A Peierls distortion of the Hubbard model on the orthogonal-dimer chain at n = 1

Spin-½ electrons move on an infinite one-dimensional lattice with sites A, B, C and D in each cell. Each cell's bonds, with the far end's cell offset in brackets, are of three types:
  α (sides): A–B, A–C, B–D, C–D, with t = 1
  β (dimers): B–C, with t = 0.5
  γ (dimers): D–A(1), with t = 0.5
Each site has three bonds.

  H = −Σ_bonds t T_ij + Σ_sites U d_i,

with T_ij = Σ_σ (c†_iσ c_jσ + h.c.), n_i = n_i↑ + n_i↓ and d_i = n_i↑ n_i↓. Here U = 12. There is n = 1 electron per site, and e is the ground-state energy per site. A static distortion multiplies t by 1 + u on A–B and C–D, and by 1 − u on A–C and B–D, at an elastic cost Ku² per site, with |u| ≤ 1. For which K does the minimum of Φ = e(u) + Ku² provably lie at u ≠ 0, and where?

Bounds on e, Φ and |u| are rounded outwards (lower ones down, upper ones up), and the limits on K down. Gaps come from the printed numbers.

Lower bounds come from Anderson's argument. In a symmetry-averaged state equivalent terms have equal means, so one cell of H − μ Σ n_i has the same mean as any cluster operator h with the same total coefficient for each type of term. That mean is at least the lowest level of h over all particle numbers. The equivalent sites are A ~ D and B ~ C. At u ≠ 0 only the symmetries that keep the distortion count, so some types split. The coefficients are optimized on the sites B0 C0 D0 A1, and then on A0 B0 C0 D0 A1 B1 C1 D1, there with T_ij and S_i·S_j allowed on further pairs (S_i the spin at i), in 7 s a point. Sites are named by position, so B1 is site B of cell 1. Upper bounds are from matrix-product states of bond dimension up to 56. The gap between the two is given relative to the energy 0.2408 that the undistorted trial state gains over uncorrelated sites, filled at random so as to minimize just the on-site terms. These have energy 0.

At u = 0, with sites numbered from 1 as listed, the coefficients on four sites, at μ = 6.32, round to
  h = −4(T_13 + T_23)/2 − 0.5 T_12 − 0.5 T_34 + 24.02 d_3 − 0.02 d_4 + 24(d_1 + d_2)/2 − 12.66 n_3 + 0.02 n_4 − 12.64(n_1 + n_2)/2.
With 0, 1, 2, … electrons the lowest levels are about 0.00, −13.82, −21.65, −26.607, −26.598, −26.591, −21.32, −15.04, −2.56. The proved minimum gives e ≥ [−26.6070 + 6.32 × 4]/4 ≥ −0.3318. A separate certificate, not shown, has less rounded coefficients, and its own minimum over all particle numbers gives −0.3297.

At u = 0.5, the coefficients on four sites, at μ = 7.08, round to
  h = −3 T_23 − T_13 − 0.5 T_12 − 0.5 T_34 + 24 d_3 + 0.01 d_1 + 23.99 d_2 − 14.17 n_3 + 0.01 n_4 − 0.03 n_1 − 14.13 n_2.
The levels are about 0.00, −17.22, −29.868, −29.877, −29.876, −29.874, −29.838, −21.50, −8.64. The proved minimum gives e ≥ [−29.8773 + 7.08 × 4]/4 ≥ −0.3894. A separate certificate with less rounded coefficients gives −0.3890.

The table's other lower bounds, including all those on 8 sites, come from separate certificates that are not shown. Unless stated otherwise, what follows uses the better lower bound in each row.
u | lower bound, 4 sites | lower bound, 8 sites | upper bound | gap
0 | −0.3297 | −0.2424 | −0.2408 | 0.66%
0.1 | −0.3309 | −0.2499 | – | –
0.2 | −0.3348 | −0.2702 | −0.2692 | 0.42%
0.3 | −0.3433 | −0.2991 | −0.2983 | 0.33%
0.4 | −0.3610 | −0.3337 | −0.3332 | 0.21%
0.5 | −0.3890 | −0.3728 | −0.3724 | 0.17%
0.6 | −0.4248 | −0.4155 | −0.4153 | 0.083%
0.8 | −0.5154 | −0.5105 | −0.5104 | 0.042%
1 | −0.6214 | −0.6165 | – | –

The lattice distorts if some trial state has Φ below the lower bound at u = 0:
  u = 0.2: (−0.2424 + 0.2692)/0.2² proves it for K < 0.670
  u = 0.3: (−0.2424 + 0.2983)/0.3² proves it for K < 0.621
  u = 0.4: (−0.2424 + 0.3332)/0.4² proves it for K < 0.567
  u = 0.5: (−0.2424 + 0.3724)/0.5² proves it for K < 0.520
  u = 0.6: (−0.2424 + 0.4153)/0.6² proves it for K < 0.480
  u = 0.8: (−0.2424 + 0.5104)/0.8² proves it for K < 0.418
So u ≠ 0 for every K < 0.670. The bound from four sites would reach K < 0.282. If the trial energy at u = 0 were exact, the limit would be 0.710.

A symmetry reverses u, and e is concave in u since H is linear in it. So between grid points e lies above the chords of the lower bounds. At K = 0.54 the best trial state has Φ ≤ −0.2983 + 0.54 × 0.3² ≤ −0.2497.
range of u | slope of the chord | Φ is at least | verdict
0 to 0.1 | −0.075 | −0.2451 | excluded
0.1 to 0.2 | −0.203 | −0.2487 | excluded
0.2 to 0.3 | −0.289 | −0.2511 | possible
0.3 to 0.4 | −0.346 | −0.2508 | possible
0.4 to 0.5 | −0.391 | −0.2473 | excluded
0.5 to 0.6 | −0.427 | −0.2378 | excluded
0.6 to 0.8 | −0.475 | −0.2211 | excluded
0.8 to 1 | −0.53 | −0.1649 | excluded
Solving for the crossings, and rounding outwards, leaves 0.21 ≤ |u| ≤ 0.37.

At K = 0.37, u = 0.6 gives Φ ≤ −0.2821, which leaves 0.54 ≤ |u| ≤ 0.69. At K = 1, u = 0 gives Φ ≤ −0.2408, which leaves |u| ≤ 0.1. At K = 3, u = 0 gives Φ ≤ −0.2408, which leaves |u| ≤ 0.04.